Three-index conditions on a few orbitals: sextet OsO⁺ at 3.5 Å, (11e, 9o)

The bond is stretched from 1.74 to 3.5 Å. H is the Coulomb Hamiltonian of 11 electrons in the 9 natural orbitals of a ⁶A₁ CASSCF/def2-SVP (core potential on Os) solution, with 6 inner orbitals (4 a₁, 1 b₁, 1 b₂) kept full. This finite model is defined by its integrals in double precision, and its lower bounds say nothing about the continuum.

Orbitals (C2v labels; main atomic weights):
1 (a₂): Os 5dδ
2 (a₁): O 2pσ
3 (b₁), 4 (b₂): π; Os 5d 49%, O 2p 50%
5 (a₁): σ on Os; Os 6s 71%, Os 5d 25%
6 (a₁): Os 5dδ
7 (a₁): σ on Os; Os 5d 74%, Os 6s 25%
8 (b₁), 9 (b₂): π*; O 2p 50%, Os 5d 50%

The determinant Φ with occupations |222111101⟩ and unpaired spins up lies at −163.9757 hartree. E is H's lowest sextet eigenvalue, in millihartree (mEh) from there, and −E will be called the correlation energy. On which orbitals must T1 and T2′ be imposed to mend the DQG lower bound?

Energy bounds are rounded outwards (lower ones down, upper ones up). The gaps and percentages that follow come from the printed numbers.

⟨H⟩ is linear in the one- and two-electron density matrices (the moments), so its minimum under conditions that every state obeys is a lower bound, here certified in interval arithmetic. The minimizing moments are called the optimum. With annihilators a, occupations n = a†a and their total N, ⟨B†B⟩ ≥ 0 for any linear combination B of monomials aa (D), a†a† (Q) or a†a (G). For aaa (T1) or a†aa (T2), the three-electron terms cancel in ⟨B†B + BB†⟩ ≥ 0. T2′ is ⟨B†B + CC†⟩ ≥ 0, where C is of type a†aa and B adds single annihilators to it. The moments are averaged over the sextet (Ψ's below, too), and obey the sum rules ⟨S²⟩ = 35/4 and ⟨X(N − 11)⟩ = 0 for X = 1 or a†a.

Full CI (192 ⁶A₁ functions) gives a state Ψ with the leading weights |221111111⟩ 0.298, |221211110⟩ 0.179, |222111101⟩ 0.179, |220111121⟩ 0.172, |221011112⟩ 0.172 and occupations 2.000, 2.000, 1.007, 1.007, 1.000, 1.000, 1.000, 0.993, 0.993. With such a weight, Φ may lie well above the Hartree–Fock determinant, which would make relative gaps look smaller. Another sextet lies only about 3.5 mEh higher, so an optimum may resemble a mixture of states more than Ψ. Ψ proves E ≤ −333.55 and is numerically exact, so a lower bound's gap to that is its own slack. DQG gives E ≥ −355.3 in 0.2 s, a gap of 21.75 mEh, or 6.5% of the correlation energy.

Restricted to k orbitals, T1 and T2′ are matrices with one row for each operator, or k(2k² − k + 1) spin-adapted rows. The DQG optimum, with (uncertified) occupations 1.220, 2.000, 1.117, 1.117, 1.044, 1.204, 1.144, 1.078, 1.078, violates them by over 10⁻⁵ on 6 of the 36 pairs, 43 of the 84 triples and 105 of the 126 quadruples of orbitals. An eigenvalue is the least value of a condition's mean square over B with coefficients of norm 1. Each line below adds the conditions on one of the most violated sets to DQG, or on all sets of a size at once, as separate matrices.
orbitals | rows | lowest eigenvalue | E ≥ | DQG gap closed
{5,8} | 14 | −0.19 | −355.3 | 0%
{5,9} | 14 | −0.19 | −355.3 | 0%
{5,8,9} | 48 | −0.32 | −355.3 | 0%
{3,4,5} | 48 | −0.32 | −355.3 | 0%
{3,5,9} | 48 | −0.23 | −355.3 | 0%
{3,5,8,9} | 116 | −0.33 | −355.2 | 0.5%
{4,5,8,9} | 116 | −0.33 | −355.2 | 0.5%
{3,4,5,7} | 116 | −0.33 | −355.2 | 0.5%
{3,4,5,8} | 116 | −0.33 | −355.2 | 0.5%
all pairs | 504 | – | −355.3 | 0%
all triples | 4032 | – | −355.2 | 0.5%

Now grow the best of those quadruples, 3, 4 [π] and 5, 7 [σ on Os], by adding each time the orbital that exposes the lowest eigenvalue. The DQG optimum violates T1 on the set. Take B₁ = a₅↑a₄↓a₃↑ and B₂ = a₅↓a₄↑a₃↑ (braces are anticommutators).
rounded mean of | Ψ | DQG
{B₁†, B₁} = n₃↑n₄↓n₅↑ + (1−n₃↑)(1−n₄↓)(1−n₅↑) = 1 − n₃↑ − n₄↓ − n₅↑ + n₃↑n₄↓ + n₃↑n₅↑ + n₄↓n₅↑ | 0.225 | 0.227
{B₂†, B₂} = n₃↑n₄↑n₅↓ + (1−n₃↑)(1−n₄↑)(1−n₅↓) | 0.224 | 0.018
{B₁†, B₂} = [n₃↑ + (1−n₃↑)]a†₄↓a†₅↑a₅↓a₄↑ = a†₄↓a†₅↑a₅↓a₄↑ | 0.051 | 0.134
In the last column the cross term's size exceeds the Cauchy–Schwarz limit √(0.227×0.018) = 0.064. For B = B₁ − 2B₂, ⟨B†B + BB†⟩ = 0.227 + 4×0.018 − 4×0.134 = −0.237, against 0.917 in Ψ.
The DQG optimum violates T2′ on the set. Take B₁ = n₄↑a₅↑, B₂ = n₄↓a₅↑ and B₃ = a†₄↓a₅↓a₄↑.
rounded mean of | Ψ | DQG
{B₁†, B₁} = n₄↑n₅↑ + n₄↑(1−n₅↑) = n₄↑ | 0.504 | 0.558
{B₂†, B₂} = n₄↓n₅↑ + n₄↓(1−n₅↑) | 0.504 | 0.558
{B₃†, B₃} = n₄↑(1−n₄↓)n₅↓ + (1−n₄↑)n₄↓(1−n₅↓) | 0.274 | 0.029
{B₁†, B₂} = n₄↑n₄↓n₅↑ + n₄↑n₄↓(1−n₅↑) = n₄↑n₄↓ | 0.179 | 0.395
{B₁†, B₃} = −a†₄↓a₅↓a₄↑a†₄↑a†₅↑a₄↑ = a†₄↓a†₅↑a₅↓a₄↑ | 0.051 | 0.134
{B₂†, B₃} = −a†₄↓a†₅↑a₄↓a†₄↓a₅↓a₄↑ = −a†₄↓a†₅↑a₅↓a₄↑ | −0.051 | −0.134
For B = B₁ − B₂ − 2B₃, the last column gives ⟨B†B + BB†⟩ = 0.558 + 0.558 + 4×0.029 − 2×0.395 − 4×0.134 − 4×0.134 = −0.630, against 1.338 in Ψ. With 116 rows on {3,4,5,7} (0.2 s), E ≥ −355.2: 0.5% of the DQG gap is closed.

Adding orbital 1, 2, 6, 8 or 9 would expose an eigenvalue of −0.12, −0.0085, −0.10, −0.035 or −0.035, so 1 [Os 5dδ] is next. The previous optimum violates T1 on the enlarged set. Take B₁ = a₅↑a₄↓a₁↑, B₂ = a₅↑a₄↑a₁↓ and B₃ = a₅↓a₄↑a₁↑.
rounded mean of | Ψ | optimum
{B₁†, B₁} = n₁↑n₄↓n₅↑ + (1−n₁↑)(1−n₄↓)(1−n₅↑) = 1 − n₁↑ − n₄↓ − n₅↑ + n₁↑n₄↓ + n₁↑n₅↑ + n₄↓n₅↑ | 0.226 | 0.273
{B₂†, B₂} = n₁↓n₄↑n₅↑ + (1−n₁↓)(1−n₄↑)(1−n₅↑) | 0.277 | 0.238
{B₃†, B₃} = n₁↑n₄↑n₅↓ + (1−n₁↑)(1−n₄↑)(1−n₅↓) | 0.226 | 0.100
{B₁†, B₂} = [n₅↑ + (1−n₅↑)]a†₁↑a†₄↓a₄↑a₁↓ = a†₁↑a†₄↓a₄↑a₁↓ | 0.000 | −0.048
{B₁†, B₃} = [n₁↑ + (1−n₁↑)]a†₄↓a†₅↑a₅↓a₄↑ = a†₄↓a†₅↑a₅↓a₄↑ | 0.051 | 0.090
{B₂†, B₃} = [n₄↑ + (1−n₄↑)]a†₁↓a†₅↑a₅↓a₁↑ = a†₁↓a†₅↑a₅↓a₁↑ | 0.000 | 0.125
For B = B₁ + B₂ − 2B₃, the last column gives ⟨B†B + BB†⟩ = 0.273 + 0.238 + 4×0.100 − 2×0.048 − 4×0.090 − 4×0.125 = −0.045, against 1.203 in Ψ.
The previous optimum violates T2′ on the enlarged set. Take B₁ = a†₅↓a₄↓a₁↑, B₂ = a†₅↓a₄↑a₁↓ and B₃ = a†₅↑a₄↑a₁↑.
rounded mean of | Ψ | optimum
{B₁†, B₁} = n₁↑n₄↓(1−n₅↓) + (1−n₁↑)(1−n₄↓)n₅↓ = n₅↓ + n₁↑n₄↓ − n₁↑n₅↓ − n₄↓n₅↓ | 0.2262 | 0.2769
{B₂†, B₂} = n₁↓n₄↑(1−n₅↓) + (1−n₁↓)(1−n₄↑)n₅↓ | 0.2773 | 0.2417
{B₃†, B₃} = n₁↑n₄↑(1−n₅↑) + (1−n₁↑)(1−n₄↑)n₅↑ | 0.2262 | 0.1037
{B₁†, B₂} = [(1−n₅↓) + n₅↓]a†₁↑a†₄↓a₄↑a₁↓ = a†₁↑a†₄↓a₄↑a₁↓ | 0.0000 | −0.0478
{B₁†, B₃} = −[n₁↑ + (1−n₁↑)]a†₄↓a†₅↑a₅↓a₄↑ = −a†₄↓a†₅↑a₅↓a₄↑ | −0.0511 | −0.0901
{B₂†, B₃} = −[n₄↑ + (1−n₄↑)]a†₁↓a†₅↑a₅↓a₁↑ = −a†₁↓a†₅↑a₅↓a₁↑ | 0.0000 | −0.1254
For B = B₁ + 2B₂ + 3B₃, the last column gives ⟨B†B + BB†⟩ = 0.2769 + 4×0.2417 + 9×0.1037 − 4×0.0478 − 6×0.0901 − 12×0.1254 = −0.0596, against 3.0646 in Ψ. With 230 rows on {1,3,4,5,7} (0.2 s), E ≥ −355.2: 0.5% of the DQG gap is closed.

Adding orbital 2, 6, 8 or 9 would expose an eigenvalue of −0.0099, −0.15, −0.043 or −0.043, so 6 [Os 5dδ] is next. The previous optimum violates T1 on the enlarged set. Take B₁ = a₆↑a₅↑a₄↓, B₂ = a₆↓a₅↑a₄↑, B₃ = a₅↓a₃↑a₁↑ and B₄ = a₆↑a₅↓a₄↑, with {B₁†, B₃} = {B₂†, B₃} = 0.
rounded mean of | Ψ | optimum
{B₁†, B₁} = n₄↓n₅↑n₆↑ + (1−n₄↓)(1−n₅↑)(1−n₆↑) = 1 − n₄↓ − n₅↑ − n₆↑ + n₄↓n₅↑ + n₄↓n₆↑ + n₅↑n₆↑ | 0.2830 | 0.3120
{B₂†, B₂} = n₄↑n₅↑n₆↓ + (1−n₄↑)(1−n₅↑)(1−n₆↓) | 0.1674 | 0.2622
{B₃†, B₃} = n₁↑n₃↑n₅↓ + (1−n₁↑)(1−n₃↑)(1−n₅↓) | 0.2263 | 0.1757
{B₄†, B₄} = n₄↑n₅↓n₆↑ + (1−n₄↑)(1−n₅↓)(1−n₆↑) | 0.1660 | 0.1093
{B₁†, B₂} = [n₅↑ + (1−n₅↑)]a†₄↓a†₆↑a₆↓a₄↑ = a†₄↓a†₆↑a₆↓a₄↑ | 0.0497 | −0.0748
{B₁†, B₄} = [n₆↑ + (1−n₆↑)]a†₄↓a†₅↑a₅↓a₄↑ = a†₄↓a†₅↑a₅↓a₄↑ | 0.0511 | 0.0781
{B₂†, B₄} = [n₄↑ + (1−n₄↑)]a†₅↑a†₆↓a₆↑a₅↓ = a†₅↑a†₆↓a₆↑a₅↓ | 0.1666 | 0.1279
{B₃†, B₄} = −[n₅↓ + (1−n₅↓)]a†₁↑a†₃↑a₆↑a₄↑ = −a†₁↑a†₃↑a₆↑a₄↑ | 0.0000 | 0.0407
For B = 2B₁ + 3B₂ + B₃ − 5B₄, the last column gives ⟨B†B + BB†⟩ = 4×0.3120 + 9×0.2622 + 0.1757 + 25×0.1093 − 12×0.0748 − 20×0.0781 − 30×0.1279 − 10×0.0407 = −0.1876, against 1.5913 in Ψ.
The previous optimum violates T2′ on the enlarged set. Take B₁ = a†₆↓a₇↑a₃↓, B₂ = a†₆↑a₇↑a₃↑ and B₃ = a†₆↓a₇↓a₃↑.
rounded mean of | Ψ | optimum
{B₁†, B₁} = n₃↓(1−n₆↓)n₇↑ + (1−n₃↓)n₆↓(1−n₇↑) = n₆↓ − n₃↓n₆↓ + n₃↓n₇↑ − n₆↓n₇↑ | 0.284 | 0.279
{B₂†, B₂} = n₃↑(1−n₆↑)n₇↑ + (1−n₃↑)n₆↑(1−n₇↑) | 0.167 | 0.232
{B₃†, B₃} = n₃↑(1−n₆↓)n₇↓ + (1−n₃↑)n₆↓(1−n₇↓) | 0.167 | 0.087
{B₁†, B₂} = −[n₇↑ + (1−n₇↑)]a†₃↓a†₆↑a₆↓a₃↑ = −a†₃↓a†₆↑a₆↓a₃↑ | −0.050 | 0.075
{B₁†, B₃} = [(1−n₆↓) + n₆↓]a†₃↓a†₇↑a₇↓a₃↑ = a†₃↓a†₇↑a₇↓a₃↑ | 0.050 | 0.070
{B₂†, B₃} = −[n₃↑ + (1−n₃↑)]a†₆↓a†₇↑a₇↓a₆↑ = −a†₆↓a†₇↑a₇↓a₆↑ | −0.167 | −0.117
For B = B₁ − 2B₂ − 3B₃, the last column gives ⟨B†B + BB†⟩ = 0.279 + 4×0.232 + 9×0.087 − 4×0.075 − 6×0.070 − 12×0.117 = −0.134, against 0.351 in Ψ. With 402 rows on {1,3,4,5,6,7} (0.3 s), E ≥ −355.2: 0.5% of the DQG gap is closed.

Adding orbital 2, 8 or 9 would expose an eigenvalue of −0.013, −0.080 or −0.080, so 8 [π*] is next. With 644 rows on {1,3,4,5,6,7,8} (0.6 s), E ≥ −354.0: 6.0% of the DQG gap is closed.

Adding orbital 2 or 9 would expose an eigenvalue of −0.0081 or −0.22, so 9 [π*] is next. With 968 rows on {1,3,4,5,6,7,8,9} (1.4 s), E ≥ −344.97: 47% of the DQG gap is closed.

Orbital 2 [O 2pσ] comes last. With 1,386 rows on {1,2,3,4,5,6,7,8,9} (2.7 s), E ≥ −344.73: 49% of the DQG gap is closed, and 11.18 mEh (3.4% of the correlation energy) is left.

So 8 of the 9 orbitals, with 70% of the rows, bring 98% of what all 9 gain.